Free energy of a mixed-spin Heisenberg cluster of six sites

Quantum spins a, b, c of size 2 and d, e, f of size 1/2 have H = ΣJ S·S′ = a·b + a·c + a·d + a·e + b·c + b·d + b·f + c·d + c·f. With ħ and Boltzmann's constant 1, bound F = −T ln Z at T = 4.

Bounds are rounded outwards (lower ones down, upper ones up), and the gaps between them come from the printed numbers.

There are 5³ × 2³ = 1000 states. With X = S(S + 1) = 6 and 3/4, the means mₙ of Hⁿ over them are m₁ = 0, m₂ = ΣJ²XX′/3 = (3×6² + 6×(3/4)×6)/3 = 45 and, with five triangles, abc, abd, acd, bcd and bcf, m₃ = (2/3)ΣΠ(JX) − ΣJ³XX′/6 = (2/3)(216 + 4×27) − 135/6 = 387/2. Exact integer traces give the next ones as 27978/5, 113187/2, 5597877/5, 78802206/5.

Adding angular momenta, (a·b + a·c + b·c) ≥ −9, d·(a + b + c) ≥ −7/2, a·e ≥ −3/2 and f·(b + c) ≥ −5/2, so H ≥ −33/2. Parallel spins give the ceiling 18.

Z/1000 is the mean over the spectrum of φ(x) = exp(−(1/4)x), whose derivatives alternate in sign. A Gauss, Radau or Lobatto rule replaces the spectrum by a few weighted nodes with the same first K moments. It fixes none, one or both of those two ends as nodes, and the others are the roots of an orthogonal polynomial. By Hermite's remainder it overestimates Z if it has a node at −33/2, and otherwise underestimates it.
K = 2: Radau gives (20/141) φ(−33/2) + (121/141) φ(30/11) ≈ 8.77558 + 0.43397, so F ≥ −36.512.
   Radau gives (36/41) φ(−5/2) + (5/41) φ(18) ≈ 1.6404 + 0.0014, so F ≤ −29.614.
K = 3: Lobatto gives (3/46) φ(−33/2) + (63/74) φ(−1/2) + (71/851) φ(18) ≈ 4.035 + 0.965 + 0.001, so F ≥ −34.070.
   Gauss, from the roots of 10x² − 43x − 450, gives 0.6526 φ(−4.894) + 0.3474 φ(9.194) ≈ 2.218 + 0.035, so F ≤ −30.880.
K = 4: Radau, from the roots of 59640x² − 457279x − 2136090, gives 0.025303 φ(−33/2) + 0.72085 φ(−3.2736) + 0.2538 φ(10.94) ≈ 1.5654 + 1.6341 + 0.0165, so F ≥ −32.304.
   Radau, from the roots of 6720x² + 7618x − 211115, gives 0.49951 φ(−6.2004) + 0.4571 φ(5.067) + 0.04340 φ(18) ≈ 2.3537 + 0.1288 + 0.0005, so F ≤ −31.268.
K = 5: Lobatto, from the roots of x² − 1.66310x − 32.8143, gives 0.010935 φ(−33/2) + 0.58486 φ(−4.9569) + 0.36873 φ(6.6200) + 0.035473 φ(18) ≈ 0.677 + 2.019 + 0.070 + 0.0004, so F ≥ −31.702.
   Gauss, from the roots of x³ − 8.6998x² − 86.937x + 197.99, gives 0.3742 φ(−7.198) + 0.5038 φ(1.976) + 0.1220 φ(13.92) ≈ 2.263 + 0.307 + 0.004, so F ≤ −31.412.
K = 6: Radau, from the roots of x³ − 12.43x² − 58.34x + 331.6, gives 0.005204 φ(−33/2) + 0.4706 φ(−6.090) + 0.4321 φ(3.665) + 0.09211 φ(14.85) ≈ 0.322 + 2.157 + 0.173 + 0.002, so F ≥ −31.536.
   Radau, from the roots of x³ − 0.6931x² − 77.86x − 53.55, gives 0.2627 φ(−8.102) + 0.4999 φ(−0.6964) + 0.2112 φ(9.491) + 0.02619 φ(18) ≈ 1.991 + 0.595 + 0.020 + 0.0003, so F ≤ −31.462.

Twenty traces took 0.4 s. Gaps are relative to −T ln 1000 − F, which is 3.85 at the last row's midpoint, and K = 11 is skipped.
K | F ≥ | F ≤ | gap
6 | −31.536 | −31.462 | 1.9%
7 | −31.488 | −31.473 | 0.39%
8 | −31.4797 | −31.4765 | 0.083%
9 | −31.47756 | −31.47704 | 0.014%
10 | −31.477260 | −31.477168 | 0.0024%
12 | −31.4771924 | −31.4771903 | 5.5×10⁻⁵%
For the lower bound at K = 6, the bond-by-bond floor −27 gives −31.680, and the floor −11.97 from a certified diagonalization gives −31.502.

The susceptibility has χT = tr M²e^(−H/T)/Z, with M = ΣSᶻ. The same rules bound that trace, on the spectrum weighted by M², and it is divided by the opposite bound on Z. The mean of M² over all states is ΣX/3 = 27/4, that of M²H is (2/9)ΣJXX′ = 30, and higher powers of H give 1801/4, 206391/40, 159343/2, 47317299/40. With K = 12:
T | F ≥ | F ≤ | χT ≥ | χT ≤
16 | −111.803 | −111.802 | 5.157 | 5.158
8 | −57.579 | −57.578 | 4.061 | 4.062
4 | −31.478 | −31.477 | 2.790 | 2.791
2 | −19.531 | −19.528 | 1.702 | 1.706
1 | −14.79 | −14.53 | 0.72 | 1.58